The first gap of a non-separable three-dimensional optical lattice, without searching the zone

An atom in the infinite continuum has H = −(∂x² + 2∂y² + ∂z²) + V, of period 2π in each coordinate, with

V = −C₁ − C₂ − C₃ + 2 C₄ − C₅
C₁ = cos x
C₂ = cos y
C₃ = cos z
C₄ = cos x cos z
C₅ = cos y cos z

All quantities are dimensionless, and Eₙ(k) is the nth Bloch level. Bound Δ = min E₂(k) − max E₁(k).

Bounds are rounded outwards (lower ones down, upper ones up). Percentages and bounds on Δ come from the printed numbers.

First compare with separable potentials. For factors in [−1, 1], a product falls short of 1 by at most the sum of their shortfalls, and is at most the mean of their squares. Both bounds are exact at the origin:

−1 + cos x + cos z ≤ C₄ ≤ 1/2 + (1/4) cos 2x + (1/4) cos 2z
−1 + cos y + cos z ≤ C₅ ≤ 1/2 + (1/4) cos 2y + (1/4) cos 2z
V ≥ V₋ = −2.5 + cos x − cos y − 0.25 cos 2y + cos z − 0.25 cos 2z
V ≤ V₊ = 2 − cos x + 0.5 cos 2x − 2 cos y − 2 cos z + 0.5 cos 2z

Their bands are sums of one-dimensional bands, whose edges are periodic or antiperiodic levels. Leaving out the constants:

axis | V₋: band 1 starts above | V₋: band 2 starts above | V₊: band 1 ends below
x | −0.379 | 0.594 | −0.281
y | −0.251 | 0.957 | −0.695
z | −0.432 | 0.651 | −0.927

So E₁ ≤ 2 − 0.281 − 0.695 − 0.927 = 0.097 and, exciting along x, E₂ ≥ −2.5 + 0.594 − 0.251 − 0.432 = −2.589. These bounds overlap, so they don't decide whether there is a gap.

Next put walls at x, y, z = ±π. Every Bloch state is allowed by free (Neumann) walls, and every state within hard (Dirichlet) walls obeys any Bloch condition. So at all k, E₂ is at least the second free level N₂, and E₁ at most the first hard level D₁. The box's states separate by parity. Term by term V ≥ −(1×1 + 1×1 + 1×1 + 2×1 + 1×1) = −6, and subdividing the cell proves V ≥ v = −4.01.

The factor cosⁿ(x/2) vanishes on the walls, and has ⟨−∂x²⟩ = n²/(8n − 4) and ⟨cos hx⟩ = n!²/[(n − h)!(n + h)!]. The product with n = 1, 2 and 2 has kinetic energy 1/4 + 2/3 + 1/3, and ⟨C₁⟩ = 1/2, ⟨C₂⟩ = 2/3, ⟨C₃⟩ = 2/3, ⟨C₄⟩ = 1/3 and ⟨C₅⟩ = 4/9. So D₁ ≤ −0.361.

N₂ is the least of the second all-even free level and the other parities' lowest ones.

In large bases of sines and cosines, Ritz's method and a Schur complement, with V ≥ −4.01 on the omitted functions, give:

walls | first function | its energy | lowest level | second level
free | 1 | 0 | [−1.109, −1.108] | [−0.409, −0.408]
free | sin(z/2) | 0.75 | [−0.439, −0.438] | –
free | sin(y/2) | 1 | [0.222, 0.223] | –
free | sin(x/2) | 0.75 | [−0.985, −0.984] | –
free | sin(y/2) sin(z/2) | 1.5 | [0.303, 0.304] | –
free | sin(x/2) sin(z/2) | 2 | [0.832, 0.833] | –
free | sin(x/2) sin(y/2) | 1.75 | [0.762, 0.763] | –
free | sin(x/2) sin(y/2) sin(z/2) | 2.75 | [1.925, 1.926] | –
hard | cos(x/2) cos(y/2) cos(z/2) | −0.25 | [−0.467, −0.466] | –

So N₂ ≥ −0.985, from the sin(x/2) level, D₁ ≤ −0.466, and Δ ≥ −0.519. Conversely, E₂ ≤ −0.735 at k = (1/2, 0, 0) and E₁ ≥ −0.904 at (1/2, 1/2, 1/2), so Δ ≤ 0.169. Here the bound on D₁ is 0.438 above that on E₁ and the bound on N₂ is 0.250 below that on E₂. Smaller bases, with at least one function for each level, fall short of that upper bound on Δ as follows.

kinetic energy up to | free functions | N₂ ≥ | D₁ ≤ | Δ ≥ | relative shortfall | time
1 | 10 | −3.36 | −0.24 | −3.12 | 1946% | 58 ms
2.5 | 26 | −2.08 | −0.24 | −1.84 | 1189% | 0.2 s
5 | 59 | −1.08 | −0.44 | −0.64 | 479% | 79 ms
10 | 138 | −0.99 | −0.46 | −0.53 | 414% | 79 ms

Moving one pair of walls to 0 and 2π gives N₂ ≥ −0.736 and D₁ ≤ −0.903 for x; N₂ ≥ −1.017 and D₁ ≤ 0.986 for y; N₂ ≥ −1.08 and D₁ ≤ −0.112 for z. The best of these proves Δ ≥ 0.167.